Casimir bounds for a Heisenberg magnet on the infinite edge-decorated honeycomb lattice

Site i has spin sᵢ and spin vector Sᵢ (ħ = 1), for which its name also stands. Letters name the sites of a cell, subscripts give the cell's coordinates, and H is the sum of h over all translations. Enclose the ground-state energy per cell, e₀, for
  (a) h = a₀₀·c₀₀ + a₀₀·d₀₀ + a₀₀·f₀₀ + 3b₀₀·c₀₀ + 3b₀₀·d₁₀ + 3b₀₀·f₀₁, with spin 1 on sites a and b; 1/2 on sites c, d and f
  (b) h = 2a₀₀·c₀₀ + 2a₀₀·d₀₀ + 2a₀₀·f₀₀ + 3b₀₀·c₀₀ + 3b₀₀·d₁₀ + 3b₀₀·f₀₁, with all spins 3/2
  (c) h = a₀₀·c₀₀ + a₀₀·d₀₀ + a₀₀·f₀₀ + b₀₀·c₀₀ + b₀₀·d₁₀ + b₀₀·f₀₁, with spin 3/2 on sites a and b; 2 on sites c, d and f

Bounds are rounded outwards (lower ones down, upper ones up). Percentages come from the rounded numbers as printed.

(a) Giving each term its own lowest eigenvalue, e₀ ≥ −12. Larger blocks can do better, and the addition of angular momenta solves some of them. Translates of a term count as the same term.

If the spins of two groups of sites add up to p ≥ q, the scalar product of their spin vectors is at least −q(p + 1). Allowing stars (a site with some of its neighbours), write h as the sum of the left sides in
  2b₀₀·(c₀₀ + d₁₀ + f₀₁) ≥ −2·1·(5/2) = −5
  c₀₀·(a₀₀ + b₀₀) ≥ −(1/2)·3 = −3/2
  d₁₀·(b₀₀ + a₁₀) ≥ −3/2
  f₀₁·(b₀₀ + a₀₁) ≥ −3/2
The shared terms add up: 2 + 1 = 3 for b₀₀·c₀₀, b₀₀·d₁₀, b₀₀·f₀₁. So e₀ ≥ −19/2 = −9.5.

For an upper bound, take the state, repeated in every cell, with
  b₀₀ and c₀₀ + d₁₀ + f₀₁ (spin 3/2) coupled to spin 1/2 up, with scalar product −5/2 and ⟨b₀₀ᶻ⟩ = −1/3, ⟨c₀₀ᶻ⟩ = ⟨d₁₀ᶻ⟩ = ⟨f₀₁ᶻ⟩ = 5/18
  a₀₀ᶻ = −1
In a group of sites at its largest spin p, Sᵢ acts as sᵢ/p times the group's spin, and an inner bond gives sᵢsⱼ. The moments follow from a rule: if spins p and q are coupled to total spin S with Sᶻ = S, the first has the mean z component [S(S+1) + p(p+1) − q(q+1)]/(2S + 2). A bond between separate factors of the state gives ⟨Sᵢᶻ⟩⟨Sⱼᶻ⟩. This gives ⟨h⟩ = (−1)·(5/18) + (−1)·(5/18) + (−1)·(5/18) + 3·(−5/6) + 3·(−5/6) + 3·(−5/6) = −25/3 ≤ −8.3333.

Hence −9.5 ≤ e₀ ≤ −8.3333, a gap of 14% of the trial energy's depth below the spectrum's mean (at 0).

(b) Term by term, e₀ ≥ −225/4.

Allowing stars, write h as the sum of the left sides in
  2a₀₀·(c₀₀ + d₀₀ + f₀₀) ≥ −2·(3/2)·(11/2) = −33/2
  3b₀₀·(c₀₀ + d₁₀ + f₀₁) ≥ −3·(3/2)·(11/2) = −99/4
So e₀ ≥ −165/4 = −41.25.

For an upper bound, take the state, repeated under the translations (x, y) with x + y even, with
  c₀₀ + d₁₀ + f₀₁ (spin 9/2) and b₀₀ coupled to spin 3 down, with scalar product −33/4 and ⟨b₀₀ᶻ⟩ = 9/8, ⟨c₀₀ᶻ⟩ = ⟨d₁₀ᶻ⟩ = ⟨f₀₁ᶻ⟩ = −11/8
  a₀₀ᶻ = a₁₀ᶻ = b₁₀ᶻ = 3/2, c₁₀ᶻ = d₀₀ᶻ = f₀₀ᶻ = −3/2
Two cells give e₀ ≤ [2·(3/2)·(−11/8) + 2·(3/2)·(−3/2) + 2·(3/2)·(−3/2) + 3·(−11/4) + 3·(−11/4) + 3·(−11/4) + 2·(3/2)·(−3/2) + 2·(3/2)·(−11/8) + 2·(3/2)·(−11/8) + 3·(3/2)·(−3/2) + 3·(3/2)·(−3/2) + 3·(3/2)·(−3/2)]/2 = −567/16 = −35.4375.

Hence −41.25 ≤ e₀ ≤ −35.4375, a gap of 16% of the trial energy's depth below the spectrum's mean (at 0).

(c) Term by term, e₀ ≥ −27.

Allowing stars, write h as the sum of the left sides in
  a₀₀·(c₀₀ + d₀₀ + f₀₀) ≥ −(3/2)·7 = −21/2
  b₀₀·(c₀₀ + d₁₀ + f₀₁) ≥ −21/2
So e₀ ≥ −21.

For an upper bound, take the state, repeated in every cell, with
  c₀₀ + d₁₀ + f₀₁ (spin 6) and b₀₀ coupled to spin 9/2 up, with scalar product −21/2 and ⟨b₀₀ᶻ⟩ = −27/22, ⟨c₀₀ᶻ⟩ = ⟨d₁₀ᶻ⟩ = ⟨f₀₁ᶻ⟩ = 21/11
  a₀₀ᶻ = −3/2
This gives ⟨h⟩ = (−3/2)·(21/11) + (−3/2)·(21/11) + (−3/2)·(21/11) − 7/2 − 7/2 − 7/2 = −210/11 ≤ −19.0909.

Hence −21 ≤ e₀ ≤ −19.0909, a gap of 10% of the trial energy's depth below the spectrum's mean (at 0).